Choosing moments to bound the energy of a seven-site cluster with 11 bonds in the extended Hubbard model

The seven sites have one orbital each, and the 11 bonds are 1–2–3–4–5–6, 1–3, 1–4, 1–5, 1–6, 1–7 and 4–7. The Hamiltonian is H = −t Σ hᵢⱼ + U Σ nᵢ↑nᵢ↓ + V Σ (nᵢ − 1)(nⱼ − 1), where hᵢⱼ = Σσ (c†ᵢσ cⱼσ + h.c.) hops along a bond. Here t = 1, U = 12 and V = 3 on the bonds, so energies are in units of t.

E₀ is the lowest energy of this finite lattice model with seven electrons. Which of 10 families of constraints raise a lower bound on it most?

Bounds are rounded outwards (lower ones down, upper ones up). Unless stated otherwise, gaps and percentages come from the printed numbers.

The one-electron levels are −3.520, −1, −0.558, 0.284, 1, 1.794 and 2, so seven free electrons leave an open shell, with one in the orbital at 0.284, at a total of −9.87. With the interaction, the best determinant found gives E₀ ≤ −1.752, and a Lanczos vector of spin 1/2 over 1225 determinants gives E₀ ≤ −2.303. Their difference, 0.551, serves as the correlation energy.

A ground state chosen with total Sᶻ = ½ makes the matrix ⟨A†B⟩ positive semidefinite for A, B in any list of operators, and has ⟨A†(Σnᵢ − 7)⟩ = ⟨A†(Sᶻ − ½)⟩ = 0, so the least ⟨H⟩ under these conditions is a lower bound. The first list has 1, cᵢσ, nᵢ, nᵢ↑nᵢ↓, cᵢ↑cᵢ↓, the spins Sᵢ and their adjoints. Averaging over the symmetry (2↔6, 3↔5) leaves 178 unknown moments, and the bound is −9.686. No state has the optimal moments found. They make site 1 empty, single and double with probabilities p₀ = 0.000, p₁ = 1.000 and p₂ = 0.000, for which Cauchy–Schwarz limits √(⟨h₁₂⟩² + ⟨h₁₃⟩² + ⟨h₁₄⟩² + ⟨h₁₅⟩² + ⟨h₁₆⟩² + ⟨h₁₇⟩²) to √(8p₁)(√p₀ + √p₂) = 0.00, yet they have √(0.948² + 0.552² + 0.488² + 0.552² + 0.948² + 0.818²) = 1.82.

At site 3 the equations of motion are
  [c₃↑, H] = −c₁↑ − c₂↑ − c₄↑ + 12n₃↓c₃↑ + φc₃↑,
  [n₃↓c₃↑, H] = 12n₃↓c₃↑ + φn₃↓c₃↑ − (n₃↓c₁↑ − S⁻₃c₁↓ + c†₁↓c₃↑c₃↓) − (n₃↓c₂↑ − S⁻₃c₂↓ + c†₂↓c₃↑c₃↓) − (n₃↓c₄↑ − S⁻₃c₄↓ + c†₄↓c₃↑c₃↓),
where φ = 3(n₁ − 1) + 3(n₂ − 1) + 3(n₄ − 1) is the potential of the other sites.
They suggest some of these 10 candidates, each taken together with adjoints, spin-rotated images and i ↔ j:
- Hubbard operators: nᵢ↓cᵢ↑ on the 7 sites
- bond hops: c†ᵢσ cⱼσ′ on the 11 bonds
- spin-dressed electrons: Sᶻᵢcⱼ↑ + S⁻ᵢcⱼ↓ on the 11 bonds
- pair-dressed holes: c†ⱼ↓cᵢ↑cᵢ↓ on the 11 bonds
- assisted hops: Σσ (nᵢ,−σ − ½)c†ᵢσ cⱼσ on the 11 bonds
- spin-dressed Hubbard operators: Sᶻᵢ(nⱼ↓ − ½)cⱼ↑ + S⁻ᵢ(nⱼ↑ − ½)cⱼ↓ on the 11 bonds
- distant charge dressings: nᵢcₖ↑ on the 10 pairs i, k two bonds apart
- distant pair dressings: c†ₖ↓cᵢ↑cᵢ↓ on the 10 pairs i, k two bonds apart
- two-site density matrices: ρ ⪰ 0 on the 11 bonds
- three-site density matrices: ρ ⪰ 0 on the 20 connected triples

Each round tries every candidate left. The table gives the share of the remaining gap that it closes, and the best is kept. A row ends when its family is kept. We stop after five rounds. Figures for sets whose bounds aren't printed use unrounded values.

candidate | round 1 | round 2 | round 3 | round 4 | round 5
Hubbard operators | 72% | 6% | 11% | 12% | 21%
bond hops | 85%
spin-dressed electrons | 0.1% | 19% | 18% | 20%
pair-dressed holes | 42% | 8% | 0% | 0% | 14%
assisted hops | 63% | 40% | 30%
spin-dressed Hubbard operators | 0.1% | 0% | 0.2% | 1% | 25%
distant charge dressings | 25% | 0.1% | 1% | 0% | 1%
distant pair dressings | 13% | 0.1% | 1% | 0% | 1%
two-site density matrices | 45% | 3% | 0% | 0% | 0%
three-site density matrices | 85% | 55%

round | added | moments | largest block | seconds for the kept set | E₀ ≥ | gap/correlation energy
1 | bond hops | 659 | 42 | 0.6 | −3.420 | 203%
2 | three-site density matrices | 2202 | 42 | 8.9 | −2.809 | 92%
3 | assisted hops | 2534 | 70 | 13 | −2.656 | 64%
4 | spin-dressed electrons | 2656 | 70 | 15 | −2.587 | 52%
5 | spin-dressed Hubbard operators | 2978 | 70 | 18 | −2.516 | 39%

The spin-dressed electrons work together with the bond hops: they raise the bound by 0.008 in round 1, but by 0.215 in round 2. Once the bond hops are in, the gain from three-site density matrices falls from 6.248 to 0.611. Leaving one family out of the final set multiplies its gap by 1.27 (bond hops), 2.0 (three-site density matrices), 1.35 (assisted hops), 1.64 (spin-dressed electrons) and 1.33 (spin-dressed Hubbard operators).

Here are some uncertified moments of the optima found, beside the symmetry-averaged trial state's. Some spin correlations are left out.

moment | round 1 | round 2 | round 5 | trial state
⟨n₁⟩ | 0.988 | 1.000 | 1.009 | 1.016
⟨n₂⟩ | 1.004 | 0.998 | 0.998 | 0.996
⟨n₃⟩ | 1.002 | 1.001 | 0.999 | 0.999
⟨n₄⟩ | 1.000 | 1.000 | 0.999 | 0.997
⟨n₇⟩ | 1.002 | 1.001 | 0.999 | 0.997
⟨n₁↑n₁↓⟩ | 0.041 | 0.051 | 0.057 | 0.054
⟨n₂↑n₂↓⟩ | 0.036 | 0.032 | 0.029 | 0.023
⟨n₃↑n₃↓⟩ | 0.038 | 0.043 | 0.036 | 0.030
⟨n₄↑n₄↓⟩ | 0.043 | 0.053 | 0.046 | 0.037
⟨n₇↑n₇↓⟩ | 0.035 | 0.028 | 0.025 | 0.019
⟨h₁₂⟩ | 0.599 | 0.499 | 0.495 | 0.445
⟨h₁₃⟩ | 0.370 | 0.260 | 0.227 | 0.179
⟨h₁₄⟩ | 0.295 | 0.270 | 0.207 | 0.192
⟨h₁₇⟩ | 0.614 | 0.505 | 0.497 | 0.450
⟨h₂₃⟩ | 0.594 | 0.629 | 0.560 | 0.509
⟨S₁·S₂⟩ | – | −0.241 | −0.282 | −0.289
⟨S₁·S₃⟩ | – | −0.014 | −0.005 | 0.017
⟨S₁·S₄⟩ | – | −0.032 | 0.005 | −0.034
⟨S₁·S₇⟩ | – | −0.276 | −0.307 | −0.321

The mean occupations per one-electron orbital, each rounded on its own, are:

level | round 1 | round 2 | round 5 | trial state
−3.520 | 1.686 | 1.719 | 1.645 | 1.607
−1.000 | 1.438 | 1.443 | 1.366 | 1.294
−0.558 | 1.325 | 1.162 | 1.179 | 1.109
0.284 | 1.176 | 1.085 | 1.097 | 1.081
1.000 | 0.782 | 0.587 | 0.644 | 0.706
1.794 | 0.344 | 0.542 | 0.557 | 0.604
2.000 | 0.249 | 0.463 | 0.512 | 0.599

With the multipliers checked in interval arithmetic, the families kept give −2.516 ≤ E₀ ≤ −2.303. For other values of V, here is the bracket with the first list and Hubbard operators, and the share of it that one more family closes. Families that would need 1800 moments or more in the original model are left out.

V | 0 | 1.5 | 6 | 12
E₀ ≤ | −1.798 | −2.021 | −3.228 | −26.614
E₀ ≥ | −2.945 | −3.529 | −7.950 | −31.885
bond hops | 20% | 36% | 69% | 52%
spin-dressed electrons | 75% | 60% | 6% | 4%
pair-dressed holes | 4% | 4% | 2% | 11%
assisted hops | 20% | 23% | 4% | 8%
spin-dressed Hubbard operators | 46% | 29% | 1% | 3%
distant charge dressings | 0.2% | 20% | 59% | 48%
distant pair dressings | 0.2% | 4% | 17% | 16%
two-site density matrices | 11% | 14% | 15% | 50%